Proving the ground-state spin of a seven-site cluster with 10 bonds as a site energy varies

The seven sites have one orbital each, and the 10 bonds are 1–2–…–7, 1–4, 1–7, 2–7 and 3–5. The Hamiltonian is H = −t Σ hᵢⱼ + U Σ nᵢ↑nᵢ↓, where hᵢⱼ = Σσ (c†ᵢσ cⱼσ + h.c.) hops along a bond. Here t = 1 and U = 8, so energies are in units of t.

Let H(λ) be this Hamiltonian with the energy of site 6 raised by λ. E(S) is the finite model's lowest energy with four electrons and total spin S. Which spin is lowest at each point of 0 ≤ λ ≤ 1?

Lower bounds are rounded down, intervals where the spin is proved are rounded inwards, and those that contain a crossing outwards. Percentages come from the printed intervals.

Values on a grid prove nothing in between, but each E is a minimum of functions linear in λ, and so is concave. It therefore lies above the chord through any two lower bounds, between their points, and below the straight line ⟨H(λ)⟩ of any one trial state, whose slope is that state's occupation of the shifted sites. The lower bounds below come from verified Cholesky factorizations (the numbers of multiplets are 196 for S = 0 and 210 for S = 1; 0.1 s in all), and the lines from the lowest state at each point, rounded upwards.

λ | E(0) ≥ | line above E(0) | E(1) ≥ | line above E(1) | other spins ≥
0 | −6.3217 | −6.3216 + 0.2509λ | −6.4402 | −6.4401 + 0.6954λ | −5.1235
0.267 | −6.2604 | −6.3163 + 0.2097λ | −6.2606 | −6.4338 + 0.6491λ | −4.9629
0.3 | −6.2536 | −6.315 + 0.2051λ | −6.2393 | −6.4321 + 0.6431λ | −4.9440
1 | −6.1383 | −6.2692 + 0.1311λ | −5.8368 | −6.3413 + 0.5047λ | −4.5917

The lines above E(0) from λ = 0.3 and 1 meet at λ ≈ 0.6189, at a height of −6.1881. The nearest rival chord, under E(1), is at −6.0559 there and clears both ends too, so S = 0 on that whole interval. Between λ = 0 and 0.267, the chord under E(0) minus the line −6.4401 + 0.6954λ above E(1) goes from 0.1184 to −0.0059718, which gives S = 1 from 0 up to 0.254. The points were chosen one at a time, each near the middle of a long stretch that was still open. Using every interval's chords and the lines from its two ends, they decide this much:

point added | proved | share of the range left open
0 and 1 | S = 1 on (0, 0.23); S = 0 on (0.34, 1) | 11%
0.3 | S = 1 on (0, 0.265); S = 0 on (0.27, 1) | 0.50%
0.267 | S = 1 on (0, 0.2672); S = 0 on (0.2677, 1) | 0.050%

The triplet and the singlet cross somewhere in 0.2672 ≤ λ ≤ 0.2677. At λ = 0.267 their lines' slopes are 0.6491 and 0.2097, so raising λ favours the singlet.